Rydberg blockade on a 34-site patch of the kagome lattice, at detuning Δ = 2

34 atoms sit on a triangular grid of spacing 1 (dots are empty):
 .   .   1   2   .   .   .   .
   .   .   3   .   4   .   .
 .   5   6   7   8   9  10   .
   .  11   .  12   .  13   .
14  15  16  17  18  19  20  21
   .   .  22   .  23   .  24
 .   .  25  26  27  28  29  30
   .   .   .  31   .  32   .
 .   .   .   .  33   .  34   .
A radius of 2.3 blockades 164 pairs. No such pair may be doubly excited. In units of half the Rabi frequency, H = −Σ σˣᵢ − Δk on the allowed configurations, where k counts excited atoms and Δ = 2. Bound the lowest energy E₀.

Bounds, including those on Hψ/ψ, ⟨k⟩ and the cliques' levels, are rounded outwards (lower ones down, upper ones up). Widths come from the printed bounds.

Keeping the blockade only inside the cliques {1,2,3,6,7}, {4,8,9,10,13}, {5,11,14,15,16}, {12,17,18,19,23}, {20,21,24,29,30}, {22,25,26,27,31}, {28,32,33,34} enlarges the space, which can only lower the energy. Each clique is then a superatom whose drive grows as √size, with lowest level −(2 + √(4 + 4×5))/2 > −3.45 and −(2 + √(4 + 4×4))/2 > −3.237, so E₀ ≥ −6×3.45 − 3.237 = −23.937.

Off-diagonal elements are ≤ 0, so E₀ ≥ min Hψ/ψ for any ψ > 0 (Barta). The N(k) configurations with k excitations leave at most F(k) atoms free to be excited. Take ψ = 0.7ᵏ. Then Hψ/ψ (last column) is lowest for an excited set that leaves the most free:
k | N | such a set | its free atoms | F | −k/0.7 − 2k − 0.7F ≥
0 | 1 | {} | {1…34} | 34 | −23.8
1 | 34 | {14} | {1,2,3,4,6…10,12,13,17…34} | 29 | −23.73
2 | 397 | {1,14} | {4,8,9,10,12,13,17…34} | 24 | −23.66
3 | 1995 | {14,25,33} | {1,2,3,4,6…10,12,13,18,19,20,21,23,24,29,30} | 19 | −23.59
4 | 4467 | {1,14,25,33} | {4,8,9,10,12,13,18,19,20,21,23,24,29,30} | 14 | −23.52
5 | 4231 | {1,14,25,30,33} | {4,8,9,10,12,13,18,19,23} | 9 | −23.45
6 | 1504 | {10,14,23,25,30,33} | {1,2,3,6,7} | 5 | −24.08
7 | 158 | {1,4,11,18,21,25,32} | {} | 0 | −24
So this ψ gives E₀ ≥ −24.08. From above, ψ = 0.95ᵏ weights the rows by N×0.9025ᵏ ≈ 1, 30.7, 323, 1467, 2963, 2533, 813, 77.1. The unrounded weights give ⟨k⟩ ≥ 4.2656, so E₀ ≤ −(2 + 2/0.95)⟨k⟩ ≤ −17.51.

Now let ψ be any function of k. Barta gives E₀ ≥ −23.69 if every ratio r(k) = ψ(k+1)/ψ(k) has F(k)r(k) ≤ 23.69 − 2k − k/r(k−1). Rounding each down:
  r(0) = 23.69/34 → 0.696
  r(1) = (23.69 − 2 − 1/0.696)/29 → 0.698
  r(2) = (23.69 − 4 − 2/0.698)/24 → 0.701
  r(3) = (23.69 − 6 − 3/0.701)/19 → 0.705
  r(4) = (23.69 − 8 − 4/0.705)/14 → 0.715
  r(5) = (23.69 − 10 − 5/0.715)/9 → 0.744
  r(6) = (23.69 − 12 − 6/0.744)/5 → 0.725
and finally 23.69 − 14 − 7/0.725 ≈ 0.035 ≥ 0. This is a tridiagonal eigenproblem with squared off-diagonals (k+1)F(k) = 34, 58, 72, 76, 70, 54, 35. Rayleigh's upper bound replaces F(k) by its mean (k+1)N(k+1)/N(k), giving 34, 2²×397/34 ≈ 46.7, 3²×1995/397 ≈ 45.2, 4²×4467/1995 ≈ 35.8, 5²×4231/4467 ≈ 23.7, 6²×1504/4231 ≈ 12.8, 7²×158/1504 ≈ 5.15.

Barta's and Rayleigh's bounds, each optimized separately, with parameters counted after symmetry and widths relative to the 5.239 that driving provably gains below −14:
  ψ(k), from the two tridiagonal eigenvalues (7 parameters): [−23.6834, −17.7509], 113%
  a factor per excited atom (34 parameters, 0.5 s): [−23.1516, −18.9970], 79%
  × a function of k (40 parameters, 0.9 s): [−21.8212, −19.0196], 53%
  × a factor per free atom (73 parameters, 4 s): [−20.2016, −19.1917], 19%
  eigenvector (all 12,787 configurations): [−19.2391, −19.2390]

Eigenvectors also give E₀ ≥ −17.9946 at Δ = 1.75 and −20.5624 at 2.25. By concavity in Δ, the ground state's ⟨k⟩ lies between 4(19.239 − 17.9946) = 4.9776 and 4(20.5624 − 19.239) = 5.2936.